Bound states of a waveguide link with two leads

· · · A · · · ·
· · · B · ↑ · ·
C D E F G H I J
· · K L · · · ·
· · M N O · · ·
· · · · ↓ · · ·

A to O are unit squares. Each arrow continues its row or column to infinity. With hard walls, bound the eigenvalues λₙ of −∇² below the continuum.

Bounds are rounded outwards (lower ones down, upper ones up). Gaps and binding energies come from the printed numbers.

The leads are 1 wide, so the continuum's edge is π² = 9.869604. Cutting off the leads and separating these pieces, with Neumann conditions on all sides that aren't entirely wall, can only lower any level that lies below the edge:

piece | size | hard on | levels/π²
AB | 1×2 | left, right, top | too high: 1 + (1/4)² = 17/16
CD | 2×1 | left, bottom, top | too high: (1/4)² + 1 = 17/16
EF | 2×1 | no side | 0 + 0 = 0; (1/2)² + 0 = 1/4; too high: 0 + 1 = 1
G | 1×1 | bottom, top | too high: 0 + 1 = 1
H | 1×1 | bottom | 0 + (1/2)² = 1/4; too high: 1 + (1/2)² = 5/4
IJ | 2×1 | right, bottom, top | too high: (1/4)² + 1 = 17/16
KL | 2×1 | left, right | (1/2)² + 0 = 1/4; too high: 1 + 0 = 1
MNO | 3×1 | left, right | (1/3)² + 0 = 1/9; (2/3)² + 0 = 4/9; too high: 1 + 0 = 1

With six values below 1, at most six levels lie there. Hard walls around EFKLMN (2×3, with 13/36 and 25/36) prove at least two.

Cut each lead off. A hard wall at the cut raises the levels. A Robin wall with the coefficient κ = √(t − ε), where t is that lead's threshold, can only lower any level that lies below the energy ε. With ε at the edge, finite elements (Lehmann–Goerisch from below, Ritz from above) bracket the count:

lead kept, in widths | Robin levels ≥ | hard levels ≤ | count | time
0 | 3.218, 5.711, 6.562, 7.984, 8.824, 10.46 | 3.227, 5.796, 8.391, 10.28 | 3 to 5 | 0.5 s
1/2 | 3.223, 5.761, 7.617, 8.313, 9.093, 10.46 | 3.224, 5.770, 8.164, 8.621, 9.698, 10.52 | 5 | 0.5 s
3/2 | 3.223, 5.765, 7.868, 8.393, 9.242, 10.43 | 3.224, 5.766, 7.905, 8.415, 9.356, 10.49 | 5 | 0.6 s

Putting ε at each level gives the lower bounds below, and trial tails that decay at the rate κ give the upper ones. Binding is the edge minus the upper bound.

n | κ | lower | upper | binding/edge | gap/binding
1 | 2.577 | 3.22347 | 3.22349 | 67.3% | 0.00030%
2 | 2.025 | 5.76556 | 5.76562 | 41.6% | 0.0015%
3 | 1.408 | 7.88618 | 7.88642 | 20.1% | 0.012%
4 | 1.21 | 8.40345 | 8.40385 | 14.9% | 0.027%
5 | 0.7601 | 9.29139 | 9.29166 | 5.86% | 0.047%

So exactly five levels lie below the edge. The maps give the trial probabilities in percent (uncertified), with the sign of ψ, or ± where both signs matter.

n = 1, with under 1% in the leads:
 ·  ·  · <1  ·  ·  ·  ·
 ·  ·  ·  1  ·  ·  ·  ·
<1 <1 12 16  1 <1 <1 <1
 ·  · 26 28  ·  ·  ·  ·
 ·  ·  7  9 <1  ·  ·  ·

n = 2, with under 1% in the leads:
  ·   ·   ·  <1   ·   ·   ·   ·
  ·   ·   ·  +2   ·   ·   ·   ·
 <1  +1 +13 +27  +2  <1  <1  <1
  ·   ·  ±7  ±9   ·   ·   ·   ·
  ·   · −15 −22  −2   ·   ·   ·

n = 3, with 15% in the leads:
  ·   ·   ·  <1   ·   ·   ·   ·
  ·   ·   ·  +1   ·   ·   ·   ·
 <1  −1  −3  +4 +12 +50  +8  <1
  ·   ·  −3  <1   ·   ·   ·   ·
  ·   ·  <1  +2  +1   ·   ·   ·

n = 4, with 6% in the leads:
  ·   ·   ·  <1   ·   ·   ·   ·
  ·   ·   ·  +6   ·   ·   ·   ·
 <1  −3 −11 +21  ±4 −10  −3  <1
  ·   · −14  ±3   ·   ·   ·   ·
  ·   ·  ±1 +10  +8   ·   ·   ·

n = 5, with 23% in the leads:
  ·   ·   ·  <1   ·   ·   ·   ·
  ·   ·   ·  −1   ·   ·   ·   ·
 +1  +6 +14  −3  −1  <1  <1  <1
  ·   ·  ±3  −2   ·   ·   ·   ·
  ·   ·  −4  +9 +33   ·   ·   ·